Testing the largest local energy for a quadratic-plus-quartic potential on the line

(a) A particle on the line has H = −d²/dx² + V with V = x⁴/2 + x²/2 (ħ²/2m = 1). E₀ is its lowest energy. The ground state has no node, so work among even states. By symmetry all formulas are written for x > 0. Let φ > 0 have −φ′/φ = W, where W = x² + x/2. Prove or refute the claim E₀ ≤ sup Hφ/φ.
(b) As in (a), with V = 2x⁴ + x²/2 and W = 3x² + x/2.
(c) As in (a), with V = 4x⁴ + x²/2 and W = 4x² + x/2.

Bounds are rounded outwards (lower ones down, upper ones up). Gaps and percentages come from the rounded numbers as printed.

(a) The local energy is U = Hφ/φ = V + W′ − W². Here
  W′ = 2x + 1/2 and W² = x⁴ + x³ + x²/4
  U = −x⁴/2 − x³ + x²/4 + 2x + 1/2
  25/16 − U = x⁴/2 + x³ − x²/4 − 2x + 17/16 = (1/2)(x² + x − 5/4)² + (1/2)(x − 3/4)² ≥ 0
so sup U ≤ 25/16 < 1.563. As φ = e^(−x³/3 − x²/4) decays, its energy is an average of U, and the claim is true.

The other half of Barta's inequality, E₀ ≥ inf U, holds for any other W too, and needs no decay. With W = bx² + ax, U = (1/2 − b²)x⁴ − 2abx³ + (1/2 − a²)x² + 2bx + a, and inf U is largest near a = 0.981 and b = 0.199. For W = 17x²/80 + 39x/40,
  W′ = 17x/40 + 39/40 and W² = 289x⁴/6400 + 663x³/1600 + 1521x²/1600
  U = 2911x⁴/6400 − 663x³/1600 − 721x²/1600 + 17x/40 + 39/40
  U − 39/40 = x(x − 1)²(2911x/6400 + 36303/97280) + (11881/97280)x(x − 71/109)² ≥ 0
so E₀ ≥ 39/40 = 0.975.

Upper bound. The state ψ = e^(−ax²/2) has ⟨xⁿ⁺²⟩/⟨xⁿ⟩ = (n + 1)/(2a), and kinetic energy a/2. So ⟨H⟩ = a/2 + 3/(8a²) + 1/(4a), which has a minimum near a = 1.29, and a = 4/3 gives E₀ ≤ 2/3 + 27/128 + 3/16 = 409/384 < 1.066.

So 0.975 ≤ E₀ ≤ 1.066, a gap of 8.6% of the zero-point energy. Numerically (uncertified) E₀ ≈ 1.0542. On the same scale the lower bound misses it by 7.5%, and the upper bounds 1.563 and 1.066 by 48% and 1.1%.

(b) Here
  W′ = 6x + 1/2 and W² = 9x⁴ + 3x³ + x²/4
  U = −7x⁴ − 3x³ + x²/4 + 6x + 1/2
  69/25 − U = 7x⁴ + 3x³ − x²/4 − 6x + 113/50 = x(x − 1/2)²(7x + 10) + 8(x − 17/32)² + 7/3200 ≥ 0
so sup U ≤ 69/25 = 2.76. As φ = e^(−x³ − x²/4) decays, its energy is an average of U, and the claim is true.

With W = bx² + ax, U = (2 − b²)x⁴ − 2abx³ + (1/2 − a²)x² + 2bx + a, and inf U is largest near a = 1.34 and b = 0.454. For W = x²/3 + 4x/3,
  W′ = 2x/3 + 4/3 and W² = x⁴/9 + 8x³/9 + 16x²/9
  U = 17x⁴/9 − 8x³/9 − 23x²/18 + 2x/3 + 4/3
  U − 106/81 = 17x⁴/9 − 8x³/9 − 23x²/18 + 2x/3 + 2/81 = (x − 2/3)²(17x²/9 + 44x/27 + 1/18) + 4x/243 ≥ 0
so E₀ ≥ 106/81 > 1.308.

Upper bound. The state ψ = e^(−ax²/2) has ⟨xⁿ⁺²⟩/⟨xⁿ⟩ = (n + 1)/(2a), and kinetic energy a/2. So ⟨H⟩ = a/2 + 3/(2a²) + 1/(4a), which has a minimum near a = 1.91, and a = 2 gives E₀ ≤ 1 + 3/8 + 1/8 = 3/2 = 1.5.

So 1.308 ≤ E₀ ≤ 1.500, a gap of 13% of the zero-point energy. Numerically (uncertified) E₀ ≈ 1.4755. On the same scale the lower bound misses it by 11%, and the upper bounds 2.760 and 1.500 by 87% and 1.7%.

(c) Here
  W′ = 8x + 1/2 and W² = 16x⁴ + 4x³ + x²/4
  U = −12x⁴ − 4x³ + x²/4 + 8x + 1/2
  10/3 − U = 12x⁴ + 4x³ − x²/4 − 8x + 17/6 = (x − 1/2)²(12x² + 16x + 6) + (27/4)(x − 4/9)² ≥ 0
so sup U ≤ 10/3 < 3.334. As φ = e^(−4x³/3 − x²/4) decays, its energy is an average of U, and the claim is true.

With W = bx² + ax, U = (4 − b²)x⁴ − 2abx³ + (1/2 − a²)x² + 2bx + a, and inf U is largest near a = 1.62 and b = 0.666. For W = 4x²/5 + 8x/5,
  W′ = 8x/5 + 8/5 and W² = 16x⁴/25 + 64x³/25 + 64x²/25
  U = 84x⁴/25 − 64x³/25 − 103x²/50 + 8x/5 + 8/5
  U − 8/5 = 84x⁴/25 − 64x³/25 − 103x²/50 + 8x/5 = x(x − 3/4)²(84x/25 + 539/260) + (529/1300)x(x − 95/92)² ≥ 0
so E₀ ≥ 8/5 = 1.6.

Upper bound. The state ψ = e^(−ax²/2) has ⟨xⁿ⁺²⟩/⟨xⁿ⟩ = (n + 1)/(2a), and kinetic energy a/2. So ⟨H⟩ = a/2 + 3/a² + 1/(4a), which has a minimum near a = 2.36, and a = 5/2 gives E₀ ≤ 5/4 + 12/25 + 1/10 = 183/100 = 1.83.

So 1.600 ≤ E₀ ≤ 1.830, a gap of 13% of the zero-point energy. Numerically (uncertified) E₀ ≈ 1.7952. On the same scale the lower bound misses it by 11%, and the upper bounds 3.334 and 1.830 by 86% and 1.9%.